Completing the square for He₂H₆⁹⁺ as a centred pentagonal bipyramid

Nucleus 1 (charge 1) is at (0,0,0); nuclei 2–6 (charge 1) are at height z = 0, 1 from the z axis, at azimuths 0°, 72°, …, 288°; nucleus 7 (charge 2) is at (0,0,1.2); nucleus 8 (charge 2) is at (0,0,−1.2). They are held fixed. An electron in ℝ³, at distances r₁, …, r₈ from them, has H = −½Δ − 1/r₁ − … − 1/r₆ − 2/r₇ − 2/r₈ in atomic units. We bound its ground energy E from below by an inequality that holds point by point.

Bounds are rounded outwards (lower ones down, upper ones up), and the proved floor on W also leaves a small margin. Gaps, and the percentages of them closed, come from the printed numbers.

For any real vector field F, ‖∇ψ + Fψ‖² ≥ 0 shows that E is at least the infimum of W = V + ½div F − ½|F|², V being H's potential. With unit vectors uᵢ pointing away from the nuclei, div uᵢ = 2/rᵢ. So F = u₁ + u₂ + u₃ + u₄ + u₅ + u₆ + 2u₇ + 2u₈ cancels V exactly, but reaches |F| = 10 far away and proves only E ≥ −50.

The point group D₅h makes the sites within {2–6} and {7,8} equivalent. The distances are
site | to 1 | to 2 | to 3 | to 4 | to 5 | to 6 | to 7 | to 8
1 | 0 | 1 | 1 | 1 | 1 | 1 | 1.2 | 1.2
2 | 1 | 0 | 1.18 | 1.90 | 1.90 | 1.18 | 1.56 | 1.56
7 | 1.2 | 1.56 | 1.56 | 1.56 | 1.56 | 1.56 | 0 | 2.4

Keep those cusps but let F = Σ fᵢuᵢ weaken with tᵢ = rᵢ/(rᵢ + 1.2). Then V + ½div F = Σ [(fᵢ − Zᵢ)/rᵢ + ½uᵢ·∇fᵢ], Zᵢ being the charges. Tuning the coefficients, and then searching among round ones nearby, gives
f₁ = 1 − 1.5t₁ + 0.5t₁²,
f₂ = 1 − 3t₂ − 1.5t₂² − 1.5t₂t₁ + 0.5t₂(t₃+t₆) + 1.5t₂(t₄+t₅) + t₂(t₇+t₈),
f₇ = 2 − t₇ − 2.5t₇² − 0.5t₇t₁ + 1.5t₇t₈,
and the others by symmetry. Far away every t is 1, so Σ fᵢ = 0 + 5×1 + 2×(−0.5) = 4 and W = −8. At some nearer points, in floating point, with W from the two rounded columns before it:
point | all tᵢ | all fᵢ | V + ½div F | ½F² | W
midway 1–2 | 0.29 0.29 0.45 0.54 0.54 0.45 0.52 0.52 | 0.60 0.78 0.48 0.12 0.12 0.48 1.13 1.13 | −7.726 | 0.617 | −8.343
midway 2–3 | 0.40 0.33 0.33 0.55 0.60 0.55 0.55 0.55 | 0.48 0.72 0.72 0.15 −0.13 0.15 1.04 1.04 | −6.896 | 1.512 | −8.408
midway 1–7 | 0.33 0.49 0.49 0.49 0.49 0.49 0.33 0.60 | 0.56 0.34 0.34 0.34 0.34 0.34 1.63 0.70 | −7.683 | 0.126 | −7.809
midway 2–7 | 0.39 0.39 0.49 0.56 0.56 0.49 0.39 0.61 | 0.49 0.61 0.38 0.10 0.10 0.38 1.50 0.70 | −7.000 | 1.310 | −8.310
midway 2–4 | 0.20 0.44 0.37 0.44 0.51 0.51 0.51 0.51 | 0.71 0.52 0.69 0.52 0.30 0.30 1.18 1.18 | −7.781 | 0.652 | −8.433
At a nucleus W stays finite, but can depend on the direction of approach: −7.87 at 1, −7.75 ± 0.61 at 2 and −8.12 ± 0.03 at 7. The lowest value that a search finds is −8.528, at the distances 0.53, 0.72, 0.72, 1.3, 1.5, 1.3, 1.1, 1.5 from the nuclei. Points prove nothing between them, so interval arithmetic covers space, up to symmetry, with about 20000 boxes, and proves W ≥ −8.54 in all of them and beyond. Hence E ≥ −8.54.

W is concave in the coefficients, so tuning them is a convex problem. The proved floors below come from unrounded coefficients, tuned with a penalty on their size and a margin far away to spare boxes; the last column is the optimum without those, on sample points and uncertified. If ten million boxes give no proof, the penalty is raised, and the table counts only the last try. Gaps are measured from the top of −8.2810 ≤ E ≤ −8.2787, which 20 Sturmian shells give in 2.5 s.
terms in fᵢ | coefficients | E ≥ | gap/(−E) | boxes | time | optimum
tᵢ | 3 | −10.9 | 32% | 2000 | 0.4 s | −10.8
up to tᵢ² | 6 | −9.51 | 15% | 2000000 | 3.4 s | −9.46
up to tᵢ⁴ | 12 | −8.8 | 6.3% | 300000 | 1.2 s | −8.73
up to tᵢ², tᵢtⱼ | 15 | −8.4 | 1.5% | 8000000 | 54 s | −8.38
up to tᵢ³, tᵢtⱼ | 18 | −8.39 | 1.3% | 2000000 | 13 s | −8.30
up to tᵢ⁴, tᵢtⱼ, tᵢ²tⱼ, tᵢtⱼ² | 39 | −8.319 | 0.49% | 4000000 | 31 s | −8.286

From the optimum −9.46, two more powers of tᵢ close 62% of the gap, and the products tᵢtⱼ instead close 91%. Leaving out one product and its symmetric partners lowers the optimum −8.38 to −8.42 for t₁t₂ (1 apart), but widens the fourth row's optimal gap by under a fifth for t₁t₇ (1.2 apart), t₂t₃ (1.18 apart), t₂t₄ (1.90 apart), t₂t₇ (1.56 apart) or t₇t₈ (2.4 apart).